A one-dimensional complex ABC with contact forces

The real line holds one particle A of mass 5 and charge −1, one particle B of mass 1 and charge −1 and one particle C of mass 3 and charge 6. H = Σpᵢ²/2mᵢ + Σgᵢⱼδ(xᵢ − xⱼ) over three pairs (ħ = 1), with the charges' products g(AB) = 1, g(AC) = −6 and g(BC) = −6. Is ABC stable, and where is the bottom E of its spectrum?

Decimal bounds, including those on the margin of stability, are rounded outwards (lower ones down, upper ones up). Percentages come from the printed bounds.

A pair of reduced mass μ has the cusp exp(−κ|x|), with κ = −μg: κ(AB) = −1 × 5/6 = −5/6, κ(AC) = 6 × 15/8 = 45/4 and κ(BC) = 6 × 3/4 = 9/2. So AC is bound at −½ × 45/4 × 6 = −135/4 and BC is bound at −½ × 9/2 × 6 = −27/2.

Hall–Post: the internal kinetic energy is the sum of the pairs' relative ones with weights (mᵢ + mⱼ)/9, and each weight divides that pair's energy. Dropping the AB repulsion leaves E ≥ −(135/4)/(8/9) − (27/2)/(4/9) = −2187/32 ≥ −68.3438.

Barta: E is at least the least Hψ/ψ of any positive ψ. The product ψ of the three cusps cancels every δ, and decays in each gap at the rate a = Σκ of the pairs spanning it. With vᵢ = −∂ᵢ ln ψ/mᵢ, the three orderings up to reflection have
ordering | a | v | Hψ/ψ = −Σ½mv² | probability
ABC | 125/12, 63/4 | −25/12, −16/3, 21/4 | −3125/288 − 128/9 − 1323/32 = −797/12 | 22/179
ACB | 125/12, 11/3 | −25/12, 9/4, 11/3 | −3125/288 − 243/32 − 121/18 = −151/6 | 189/358
BAC | 11/3, 63/4 | −11/3, −29/12, 21/4 | −121/18 − 4205/288 − 1323/32 = −188/3 | 125/358
The least value, in ABC, proves E ≥ −797/12 ≥ −66.4167. The probabilities go as 1/Πa, and averaging gives E ≤ −93073/2148 ≤ −43.3300.

The v need not be a gradient. Squaring ∂ᵢ + mᵢvᵢ proves E ≥ −max Σ½mv² whenever the separation speeds of two neighbours, before and after their exchange, add up to at least −2g: −2 for AB, 12 for AC and 12 for BC. The optimum rounds to this, with v reversed and negated in mirror images.
ordering | v | Σ½mv²
ABC | −1.59, −4.91, 4.28 | 45.8519
ACB | −2.76, 2.75, 5.56 | 45.84455
BAC | −3.34, −2.02, 4.47 | 45.75015
In BAC, for instance, BA has 1.32 − 3.32 = −2 with ABC and AC has 6.49 + 5.51 = 12 with BCA. Hence E ≥ −45.8519.

For an upper bound, let the rate in a gap depend freely on the two groups that it separates: a = 11.7 for A–BC, 4.3 for B–AC and 14.7 for C–AB.
ordering | probability | v | Σ½mv² | contacts Σga
ABC | 0.1401 | −2.34, −3, 4.9 | 54.20 | 11.7 − 88.2 = −76.5
ACB | 0.4788 | −2.34, 37/15, 4.3 | 32.06 | −70.2 − 25.8 = −96
BAC | 0.3811 | −4.3, −2.08, 4.9 | 56.08 | 4.3 − 88.2 = −83.9
The unrounded entries give E ≤ −44.3427, and sums of 3, 8 and 24 such functions give −44.5791, −44.8360 and −44.8762 (0.72 s).

Against E ≤ −44.8762, relative gaps are 52% for Hall–Post, 48% for Barta and 2.1% for the unrounded v, whose bound is −45.8064 (9 ms). Dropping the AB repulsion lowers that to −48.911. Uncertified, the optimum's multipliers (and the trial state) give probability 0.406 (0.451) to ACB, 0.418 (0.402) to BAC and 0.176 (0.147) to ABC, while ⟨δ⟩ is 2.79 (3.14) for AB, 11.22 (11.22) for AC and 4.52 (4.27) for BC.

Thresholds are −135/4 for B + AC, −27/2 for A + BC and 0 for C + AB. So ABC is stable, by at least 11.1262 and at most 12.0564, against B + AC.